Three proposed lower bounds for masses 5, 1 and 4 and charges −1, −1 and 8

In the 3D continuum (ħ = 1), three particles with masses 5, 1 and 4 and charges −1, −1 and 8 have
H = p₁²/10 + p₂²/2 + p₃²/8 + 1/r₁₂ − 8/r₁₃ − 8/r₂₃.
E is the bottom of the spectrum at zero total momentum.
Test these claims.
(a) With reduced masses the bare state is exp(−160r₁₃/9 − 6.4r₂₃), where ⟨r₁₂⟩ ≤ 0.2527. Bazley's projection gives E ≥ −4352/45 + min(1/0.2527, 19.2).
(b) p₃² = (p₁ + p₂)² ≤ 2p₁² + 2p₂² decouples the particles, with masses 10/7 and 2/3. Dropping the repulsion, E ≥ −(10/7)·8²/2 − (2/3)·8²/2.
(c) With reduced masses 20/9 and 0.8, the cross term p₁·p₂ vanishes for s orbitals and the repulsion is positive, so E ≥ −640/9 − 25.6.

Final and intermediate bounds are rounded outwards (lower ones down, upper ones up) unless marked otherwise, with their coefficients rounded in the safe direction and the masses around a fixed centre up. The gap comes from the printed bounds.

1. A trial state. Any state's mean energy bounds E from above. Put r₁₂ = x + y, r₁₃ = x + z, r₂₃ = y + z, with volume r₁₂r₁₃r₂₃ dx dy dz. For the weight exp(−αx − βy − γz), let Π = αβγ. In units of 1/Π³, the overlap (the integral of 1) is 2(α + β + γ)(αβ + αγ + βγ) − 4Π, and the integral of 1/r₁₂ is 2α²β² + (α + β + γ)Π. By parts, ψ = e^(−F) has ⟨p²⟩ = ⟨∇²F⟩/2. Take ψ = exp(−r₁₂/2 − 11r₁₃/2 − 3r₂₃/2).
ψ² has (α, β, γ) = (12, 4, 14), Π = 672 and overlap 2·30·272 − 4·672 = 13632. 1/r₁₂ gives 2·48² + 20160 = 24768, 1/r₁₃ gives 2·168² + 20160 = 76608 and 1/r₂₃ gives 2·56² + 20160 = 26432.
Then p₁² gives (1/2)·24768 + (11/2)·76608 = 433728, p₂² gives (1/2)·24768 + (3/2)·26432 = 52032 and p₃² gives (11/2)·76608 + (3/2)·26432 = 460992. The kinetic energy is 0.1·433728 + (1/2)·52032 + (1/8)·460992 = 127012.8 and the net attraction is −24768 + 8·76608 + 8·26432 = 799552.
Multiplying the exponents by λ gives ⟨H⟩ ≤ 9.31726λ² − 58.6525λ. At λ ≈ 3.148, E ≤ −58.6525²/(4·9.31726) ≤ −92.304.

2. A bound that holds. Since p₃² = (p₁ + p₂)² = 0.55p₁² − 11p₂²/9 + (20/9)(0.45p₁ + p₂)², the kinetic energy is at least that of masses 2.97 and 1.44 around a fixed centre. Without 1/r₁₂ the ground state is exp(−23.76r₁₃ − 11.52r₂₃), at −95.04 − 46.08 = −141.12, and the next level is 34.56 higher. The bare ground state has ⟨r₁₂⟩ = 3/47.52 + 3/23.04 − (3·23.76² + 7·23.76·11.52 + 3·11.52²)/(2·35.28³) ≤ 0.1478, so by Cauchy–Schwarz 1/r₁₂ is at least 1/0.1478 times its projector. That lifts this one state and leaves the next level where it is.
E ≥ −141.12 + min(1/0.1478, 34.56) ≥ −134.355.

3. The claims.
(a) comes to about −92.754, which the bounds here don't decide. The argument fails. That state isn't an eigenfunction without repulsion. The term (1/4)p₁·p₂ takes both signs, and a correlated state can make it negative.
(b) comes to −67.048 (rounded down), and is false: the trial state lies at least 25.256 below it. That raises the kinetic energy, where a lower bound has to lower it.
(c) comes to about −96.711, which the bounds here don't decide. The argument fails. The term (1/4)p₁·p₂ takes both signs, and a correlated state can make it negative.

Result: −134.355 ≤ E ≤ −92.304. The gap is 45.6% of the trial state's total binding, 92.304.